A local energy with a node for a Hulthén potential with exponential terms

A particle in three dimensions has H = −∇² + V with V = −10/(e^r − 1) − 4e^(−r) + 6e^(−2r) (ħ²/2m = 1). E₀ < E₁ < … are its levels among s states. Bound the excited level E₁.

Bounds are rounded outwards (lower ones down, upper ones up). Gaps and percentages come from the rounded numbers as printed.

On u = rψ, with u(0) = 0, H acts as −u″ + Vu. Put z = 1 − e^(−r) ∈ (0, 1), so that z′ = 1 − z and V = −10/z + 12 − 8z + 6z².

Let ξ = P exp(−∫W dr) have one node. States that vanish at ξ's node form a subspace of codimension one, on which Barta's argument works on each side, so E₁ ≥ inf U with U = Hξ/ξ = V + W′ − W² + (2WP′ − P″)/P. W is chosen to cancel the pole, and primes mean d/dr.

Take P = z − 1/3 and W = 5/2 − 1/z. Then
  2WP′ − P″ = −2/z + 8 − 6z = (6/z − 6)(z − 1/3)
  V + W′ − W² = −6/z + 23/4 − 8z + 6z²
  U = −1/4 − 8z + 6z²
  U + 35/12 = 8/3 − 8z + 6z² = 6(z − 2/3)² ≥ 0
so E₁ ≥ −35/12 > −2.9167.

Upper bound. The eigenvalues of H on any two-dimensional subspace, its Ritz values, lie above E₀ and E₁ in turn. Take φ = z e^(−3r/2) and the orthogonal χ = (z − 1/2)φ. Matrix elements are taken as (g, Hh) = ∫(g′h′ + Vgh). Averaging over the normalized φ², ⟨zⁿ⁺¹⟩/⟨zⁿ⟩ = (n + 3)/(n + 6), so ⟨1/z²⟩ = 10, ⟨1/z⟩ = 5/2, ⟨z⟩ = 1/2, ⟨z²⟩ = 2/7, ⟨z³⟩ = 5/28 and ⟨z⁴⟩ = 5/42. Then
  (φ, Hφ) = ⟨1/z² − 15/z + 73/4 − 8z + 6z²⟩ = 10 − 75/2 + 73/4 − 4 + 12/7 = −323/28
  (φ, Hχ) = ⟨−1/(2z²) + 19/(2z) − 221/8 + 99z/4 − 11z² + 6z³⟩ = −5 + 95/4 − 221/8 + 99/8 − 22/7 + 15/14 = 10/7
  (χ, Hχ) = ⟨1/(4z²) − 23/(4z) + 433/16 − 187z/4 + 135z²/4 − 14z³ + 6z⁴⟩ = 5/2 − 115/8 + 433/16 − 187/8 + 135/14 − 5/2 + 5/7 = −37/112
  ‖χ‖² = ⟨1/4 − z + z²⟩ = 1/4 − 1/2 + 2/7 = 1/28
The Ritz values solve (E + 323/28)(E + 37/4) = 400/7, so E₀ ≤ −291/28 − √((8/7)² + 400/7) < −18.0380 and E₁ ≤ −291/28 + √((8/7)² + 400/7) = 4√179/7 − 291/28 < −2.7476.

So −2.9167 ≤ E₁ ≤ −2.7476, a gap of 0.99% of the spacing E₁ − E₀ (17.0). Numerically (uncertified) E₁ ≈ −2.75042. On the same scale the lower bound misses it by 0.98%, and the upper by 0.017%.